Slicing a valley into transverse oscillators

(a) A particle in two dimensions has H = −∇² + V with V = x⁴ + x + 36(y − x²/4)² (ħ²/2m = 1). E₀ is its lowest energy. Bound E₀ from below by solving for y at fixed x, and from above by a trial state.
(b) As in (a), with V = x⁴ + 4x + 36(y − x²/4)².

Bounds are rounded outwards (lower ones down, upper ones up). Gaps and percentages come from the rounded numbers as printed.

(a) At fixed x the y oscillator has energy at least 6. So E₀ is at least the lowest level of a particle on the line, for which now V = x⁴ + x + 6. For real W(x), integrating ‖ψ′ + Wψ‖² by parts gives H = A†A + U, with A = d/dx + W and U = V + W′ − W². As A†A ≥ 0, E₀ ≥ inf U, and a number lies under U if the difference can be written with no negative term.

With W = ax, U = x⁴ − a²x² + x + a + 6, and inf U is largest near a = 0.794. For W = x,
  W′ = 1 and W² = x²
  U = x⁴ − x² + x + 7
  U − 95/16 = x⁴ − x² + x + 17/16 = (x² − 3/4)² + (1/2)(x + 1)² ≥ 0
so E₀ ≥ 95/16 > 5.937.

With W = bx + a, U = x⁴ − b²x² + (1 − 2ab)x − a² + b + 6, and inf U is largest near a = 0.451 and b = 1.11. For W = x + 1/2,
  W′ = 1 and W² = x² + x + 1/4
  U = x⁴ − x² + 27/4
  U − 13/2 = x⁴ − x² + 1/4 = (x² − 1/2)² ≥ 0
so E₀ ≥ 13/2 = 6.5.

With W = kx² + bx + a, U = (1 − k²)x⁴ − 2bkx³ − (2ak + b²)x² + (−2ab + 2k + 1)x − a² + b + 6, and inf U is largest near a = 0.327, b = 0.947 and k = −0.327. For W = −x²/5 + x + 2/5,
  W′ = 1 − 2x/5 and W² = x⁴/25 − 2x³/5 + 21x²/25 + 4x/5 + 4/25
  U = 24x⁴/25 + 2x³/5 − 21x²/25 − x/5 + 171/25
  U − 33/5 = 24x⁴/25 + 2x³/5 − 21x²/25 − x/5 + 6/25 = (24/25)(x² + 5x/24 − 1/2)² + 47x²/600 ≥ 0
so E₀ ≥ 33/5 = 6.6.

Upper bound, in the plane. Under ψ², let x and y − κx²/4 be independent Gaussians with variances α and β, and means x₀ and 0. The Gaussian has ⟨H⟩ = 1/(4α) + 1/(4β) + κ²(x₀² + α)/(16β) + x₀⁴ + 6x₀²α + 3α² + x₀ + 36β + (1 − κ)²(9x₀⁴/4 + 27x₀²α/2 + 27α²/4), and α = 1/3, β = 1/12, κ = 3/4 and x₀ = −1/6 give E₀ ≤ 3/4 + 3 + 39/256 + 289/1296 + 3 + 505/9216 < 7.181.

So 6.600 ≤ E₀ ≤ 7.181, a gap of 7.7% of the zero-point energy (7.59). Numerically (uncertified) E₀ ≈ 7.1133. On the same scale the lower bounds 5.937, 6.500 and 6.600 miss it by 15%, 8.1% and 6.8%, and the upper by 0.89%. The problem on the line has its level near 6.9305, so slicing causes 36% of the best lower bound's miss.

(b) At fixed x the y oscillator has energy at least 6. So E₀ is at least the lowest level of a particle on the line, for which now V = x⁴ + 4x + 6.

With W = ax², U = (1 − a²)x⁴ + (2a + 4)x + 6, and inf U is largest near a = −0.732. For W = −x²/2,
  W′ = −x and W² = x⁴/4
  U = 3x⁴/4 + 3x + 6
  U − 15/4 = 3x⁴/4 + 3x + 9/4 = (x + 1)²[(3/4)(x − 1)² + 3/2] ≥ 0
so E₀ ≥ 15/4 = 3.75.

With W = bx² + a, U = (1 − b²)x⁴ − 2abx² + (2b + 4)x + 6 − a², and inf U is largest near a = 0.630 and b = −1.00. For W = 1/2 − x²,
  W′ = −2x and W² = x⁴ − x² + 1/4
  U = x² + 2x + 23/4
  U − 19/4 = x² + 2x + 1 = (x + 1)² ≥ 0
so E₀ ≥ 19/4 = 4.75.

With W = kx² + bx + a, U = (1 − k²)x⁴ − 2bkx³ − (2ak + b²)x² + (−2ab + 2k + 4)x − a² + b + 6, and inf U is largest near a = 1.25, b = 0.830 and k = −0.762. For W = −2x²/3 + x + 4/3,
  W′ = 1 − 4x/3 and W² = 4x⁴/9 − 4x³/3 − 7x²/9 + 8x/3 + 16/9
  U = 5x⁴/9 + 4x³/3 + 7x²/9 + 47/9
  U − 83/16 = 5x⁴/9 + 4x³/3 + 7x²/9 + 5/144 = (5/9)(x² + 6x/5 − 1/20)² + (1/30)(x + 1)² ≥ 0
so E₀ ≥ 83/16 > 5.18.

Upper bound, in the plane. The Gaussian has ⟨H⟩ = 1/(4α) + 1/(4β) + κ²(x₀² + α)/(16β) + x₀⁴ + 6x₀²α + 3α² + 4x₀ + 36β + (1 − κ)²(9x₀⁴/4 + 27x₀²α/2 + 27α²/4), and α = 1/4, β = 1/12, κ = 5/6 and x₀ = −2/3 give E₀ ≤ 1 + 3 + 625/1728 − 2093/1296 + 3 + 1363/20736 < 5.82.

So 5.18 ≤ E₀ ≤ 5.82, a gap of 7.4% of the zero-point energy (8.66). Numerically (uncertified) E₀ ≈ 5.664. On the same scale the lower bounds 3.75, 4.75 and 5.18 miss it by 22%, 11% and 5.6%, and the upper by 1.8%. The problem on the line has its level near 5.287, so slicing causes 78% of the best lower bound's miss.